19 strictly correlated electrons in a dome-shaped dot with a dome-shaped core

In the continuous plane, 19 electrons have a density ρ that is the sum of a part ∝ (1 − r²/4) for r < 2, holding 2, and a part ∝ (1 − r²/16)³ for r < 4, holding 17. Pairs at distance d repel with w = exp(−d/5)/d. V is the least mean repulsion of any plan, a joint distribution of the 19 positions with density ρ.

Bounds on V are rounded outwards (lower ones down, upper ones up), and percentages come from the printed numbers unless stated otherwise.

A first bound uses only ∫r²ρ = 2·(4/3) + 17·3.2 = 856/15. As Σ_{i<j} d² = 19Σ|r_i|² − |Σr_i|², the mean d² of the 171 pairs is at most (1/9)·(856/15) ≈ 6.34, and since w is falling and convex in d², V is at least 171 times w at that d²: V ≥ 41.0.

Upper bounds. The mean number N(r) within r is 1, 2, … at r = 0.441, 0.630, 0.779, 0.910, 1.03, 1.14, 1.25, 1.36, 1.46, 1.57, 1.68, 1.79, 1.92, 2.05, 2.20, 2.37, 2.57, 2.85. Cut ρ into 1900 thin annuli of equal weight, deal them into 100 equally likely configurations, optimize each one's angles and rotate it at random. Placing electrons at N(r) = t, 1 + t, 2 + t, … for 0 < t < 1 gives V ≤ 65.545, the zigzag t, 2 − t, 2 + t, 4 − t, 4 + t, … gives 65.403, and annealing the deal gives 65.349 (26 s).

Lower bounds. Suppose w ≥ g = u(r) + u(r′) + Σ_{l≤L} K_l(r, r′) cos lθ at all radii and mutual angles θ, where each kernel K_l is positive semidefinite. Summed over all pairs and self-pairs, its term is a sum of squared multipole moments, which average at least those of ρ (zero for l > 0). So V ≥ 18∫ρu + ½∬ρρK₀ − ½Σ∫ρK_l(r, r). A semidefinite program finds g in 20 radial splines, and interval arithmetic checks it everywhere, lowering it slightly where needed. Gaps to the best plan are relative to its repulsion:
L | unknowns | V ≥ | gap | time | g at r = r′ = 1.5
0 | 210 | 36.598 | 44% | 4 s | 0.183
1 | 420 | 52.922 | 19% | 5 s | 0.307 + 0.191 cos θ
2 | 630 | 59.752 | 8.6% | 7 s | 0.386 + 0.305 cos θ + 0.103 cos 2θ
3 | 840 | 62.859 | 3.8% | 10 s | 0.439 + 0.388 cos θ + 0.167 cos 2θ + 0.059 cos 3θ
4 | 1050 | 64.286 | 1.6% | 10 s | 0.478 + 0.448 cos θ + 0.218 cos 2θ + 0.098 cos 3θ + 0.034 cos 4θ
6 | 1470 | 65.180 | 0.26% | 16 s | 0.523 + 0.523 cos θ + 0.279 cos 2θ + 0.149 cos 3θ + 0.074 cos 4θ + 0.031 cos 5θ + 0.010 cos 6θ
8 | 1890 | 65.274 | 0.11% | 24 s | 0.537 + 0.547 cos θ + 0.301 cos 2θ + 0.167 cos 3θ + 0.089 cos 4θ + 0.043 cos 5θ + 0.018 cos 6θ + 0.006 cos 7θ + 0.001 cos 8θ
12 | 2730 | 65.277 | 0.11% | 40 s | 0.537 + 0.547 cos θ + 0.301 cos 2θ + 0.167 cos 3θ + 0.089 cos 4θ + 0.043 cos 5θ + 0.019 cos 6θ + 0.006 cos 7θ + 0.001 cos 8θ
Terms of g under 0.0005 in size are left out.

So 65.277 ≤ V ≤ 65.349. What follows is uncertified. In the best plan, multipole fluctuations account for 4% of the unrounded gap (l = 0), 6% (l = 1), 5% (l = 2), 4% (l = 3), 4% (l = 4) and 3% (l = 5). The rest is any other l, w − g on the plan's pairs, and discretization.

The bound's derivative approximates the Kantorovich potential v = δV/δρ; a trap −v would balance the repulsion. The last three columns are averages over the best plan, for an electron at r and for the count within r:
r | N(r) | ρ | v − v(3.3) | outward force | distance to nearest neighbour | count's variance
0.2 | 0.21 | 1.7 | 8.12 | 0.68 | 0.80 | 0.2
0.34 | 0.60 | 1.6 | 7.99 | 1.1 | 0.81 | 0.2
0.72 | 2.58 | 1.5 | 7.32 | 2.3 | 0.83 | 0.4
0.98 | 4.57 | 1.4 | 6.62 | 3.0 | 0.82 | 0.5
1.2 | 6.52 | 1.2 | 5.92 | 3.4 | 0.87 | 0.3
1.4 | 8.40 | 1.1 | 5.22 | 3.6 | 0.88 | 0.6
1.6 | 10.28 | 0.92 | 4.50 | 3.7 | 0.96 | 0.3
1.8 | 12.05 | 0.75 | 3.77 | 3.5 | 1.0 | 0.3
2.1 | 14.32 | 0.51 | 2.75 | 3.2 | 1.1 | 0.6
2.5 | 16.66 | 0.31 | 1.60 | 2.6 | 1.3 | 0.6
3 | 18.38 | 0.11 | 0.503 | 1.8 | 1.6 | 0.2
3.3 | 18.82 | 0.044 | 0 | 1.5 | 1.8 | 0.1

How closely the rounded series for g follow w at r = r′ = 1.5 (rounded and not yet lowered, they can slightly exceed it):
θ | w | L = 1 | L = 2 | L = 4 | L = 12
15° | 2.361 | 0.491 | 0.770 | 1.186 | 1.498
30° | 1.103 | 0.472 | 0.702 | 0.958 | 1.055
45° | 0.692 | 0.442 | 0.602 | 0.691 | 0.692
60° | 0.494 | 0.403 | 0.487 | 0.478 | 0.492
75° | 0.380 | 0.356 | 0.376 | 0.353 | 0.380
90° | 0.308 | 0.307 | 0.283 | 0.294 | 0.307
105° | 0.261 | 0.258 | 0.218 | 0.260 | 0.261
120° | 0.229 | 0.212 | 0.182 | 0.226 | 0.230
150° | 0.193 | 0.142 | 0.173 | 0.182 | 0.192
180° | 0.183 | 0.116 | 0.184 | 0.184 | 0.184

Each program's dual is a relaxed pair distribution. In any plan 19 + 2⟨Σ_{i<j} cos lθ⟩ is a mean square, but these distributions need to keep it nonnegative only for l ≤ L:
l | L = 1 | L = 2 | L = 4 | L = 12 | plan
1 | 0.05 | 0.3 | 0.1 | 0.1 | 0.1
2 | −314 | 0.3 | 1.1 | 0.3 | 0.3
3 | 71 | −300 | 1.1 | 4 | 4
4 | 335 | 88 | 3 | 2.7 | 1.8
5 | −63 | 45 | −244 | 0.8 | 1.1
6 | −269 | 293 | 109 | 21 | 25